The best shape of cluster for the Hubbard model on a chain with four-rings and five sites per cell at n = 1

Spin-½ electrons move on an infinite one-dimensional lattice with sites A, B, C, D and E in each cell. Each cell's bonds, with the far end's cell offset in brackets, are of two types:
  α: A–B, A–E, B–D, D–E
  β: B–C, C–E, B–C(1), E–C(1)
Coordination numbers are 2 for A and D, and 4 for B, C and E.

  H = −Σ_bonds t T_ij + Σ_sites (U/2) q_i²,

with T_ij = Σ_σ (c†_iσ c_jσ + h.c.) and q_i = n_i − 1. Here t = 1 and U = 8. There is n = 1 electron per site, and e is the ground-state energy per site.

Which of these clusters of five sites gives the highest lower bound on e? Sites are named by position, so B1 is site B of cell 1.
  (a) A0 B0 B1 C1 C2
  (b) A0 B0 C0 B1 C1
  (c) A0 B0 B1 C1 E1
  (d) A0 B0 A1 B1 C1
  (e) A0 B0 D0 B1 C1
  (f) A0 B0 C0 D0 C1
  (g) A0 B0 E0 B1 C1
  (h) A0 B0 C0 E0 C1
  (i) A0 B0 C0 D0 E0

Bounds are rounded outwards (lower ones down, upper ones up). Gaps come from the printed numbers.

Averaging a ground state over the lattice's symmetries keeps its energy and gives equivalent terms equal means. The equivalent sites are A ~ D and B ~ E. So if a cluster operator h has the same total coefficient, for each type of term, as one cell of H, then 5e = ⟨h⟩, which is at least the lowest level λ of h over all sectors of particle number and Sᶻ. Particle–hole symmetry makes a chemical potential unnecessary. A cluster's means refer to the lowest state of h, or to a mixture if there are several. A cell has four α bonds and four β bonds, so with the sites numbered as listed, equal weights are:
cluster | bonds | shape | weight of a bond (α, β) | of a site (A, B, C)
(a) | α 12, β 24 34 35 | path | 4, 4/3 | 2, 1, 1/2
(b) | α 12, β 23 25 45 | tree | 4, 4/3 | 2, 1, 1/2
(c) | α 12, β 24 34 45 | tree | 4, 4/3 | 2, 2/3, 1
(d) | α 12 34, β 25 45 | path | 2, 2 | 1, 1, 1
(e) | α 12 23, β 25 45 | tree | 2, 2 | 1, 1, 1
(f) | α 12 24, β 23 25 | star | 2, 2 | 1, 2, 1/2
(g) | α 12 13, β 25 35 45 | 4-ring, one dangling site | 2, 4/3 | 2, 2/3, 1
(h) | α 12 14, β 23 25 34 45 | three 4-rings | 2, 1 | 2, 1, 1/2
(i) | α 12 15 24 45, β 23 35 | three 4-rings | 1, 2 | 1, 1, 1

Upper bounds come from trial states. Uncorrelated sites, filled at random so as to minimize just the on-site terms, have energy 0. A Hartree–Fock state (local spins up to 0.47, a net spin of 0.10 per site) gives e ≤ −0.3688. Matrix-product states of bond dimension 16, 40 and 100 give e ≤ −0.4197, −0.4203 and −0.4205, the last with Sᶻ = 1/2 per cell. A gap is the distance from a lower bound to −0.4205, relative to the energy 0.4205 gained over the uncorrelated sites.

N lists the particle numbers in one optimal mixture, with uncertified probabilities.
cluster | equal weights | optimized weights | gap | N | seconds
(a) | −1.1585 | −1.0017 | 138% | 4 (0.02), 5 (0.96), 6 (0.02) | 0.1
(b) | −1.1026 | −0.8541 | 103% | 4 (0.08), 5 (0.84), 6 (0.08) | 0.1
(c) | −1.1824 | −0.9586 | 128% | 5 | <0.1
(d) | −0.9670 | −0.9670 | 130% | 5 | <0.1
(e) | −0.9379 | −0.8013 | 91% | 4 (0.03), 5 (0.94), 6 (0.03) | 0.1
(f) | −0.6836 | −0.6836 | 63% | 5 | <0.1
(g) | −0.7201 | −0.6712 | 60% | 4 (0.02), 5 (0.96), 6 (0.02) | 0.1
(h) | −0.5839 | −0.5839 | 39% | 5 | <0.1
(i) | −0.6489 | −0.6489 | 54% | 5 | <0.1

Cluster (h) is best either way. Here a cluster with more bonds always gives the better optimized bound. Reweighting helps (b) most, by 0.2485.

The weights of (a) round to
  h = −4 T_12 − 3.13 T_24 − 0.74 T_34 − 0.13 T_35 + 8 q_1² + 7.86 q_2² + 0.14 q_3² + 4.02 q_4² − 0.02 q_5².
With 0, 1, 2, … electrons the lowest levels are about 20.00, 7.46, −1.15, −4.56, −5.014, −5.008, −5.014, −4.56, −1.15, 7.46, 20.00. The proved minimum gives e ≥ −5.0138/5 ≥ −1.0028. A separate certificate, not shown, has less rounded coefficients, and its own minimum over all particle numbers gives −1.0017.

For (h) the weights round to
  h = −4(T_12 + T_14)/2 − 4(T_23 + T_25 + T_34 + T_45)/4 + 8 q_1² + 8(q_2² + q_4²)/2 + 4(q_3² + q_5²)/2.
The levels are about 20.00, 10.42, 4.18, 1.09, −1.31, −2.919, −1.31, 1.09, 4.18, 10.42, 20.00. The proved minimum gives e ≥ −2.9195/5 = −0.5839.

The gap 0.1634 of (h) splits among the terms of H by the difference of their uncertified means:
term | coefficient per site | mean in the bound | in the best trial state | part of the gap
T_ij on α bonds | −0.8 | 0.7034 | 0.4935 | 0.168
T_ij on β bonds | −0.8 | 0.5242 | 0.4301 | 0.075
q_i² on A and D | 1.6 | 0.0995 | 0.0554 | −0.071
q_i² on B and E | 1.6 | 0.1141 | 0.0973 | −0.027
q_i² on C | 0.8 | 0.0706 | 0.0925 | 0.018

Two shapes can share H, each adding its own λ. Pairing (h) with (i) gives −0.5732 and with (f) −0.5831, and pairing it with (a), (b), (c), (d), (e) or (g) gains nothing at this precision.

Result: −0.5732 ≤ e ≤ −0.4205, a gap of 36%. The lower bound comes from pairing (h) with (i), by a separate certificate that is not shown. The best mean-field energy found, −0.3688, is too high by 0.0517 to 0.2044.

With U tripled, the optimized bounds become (a) −0.3955, (b) −0.3282, (c) −0.3674, (d) −0.3802, (e) −0.3012, (f) −0.2457, (g) −0.2662, (h) −0.2333 and (i) −0.2683, so the lead is unchanged.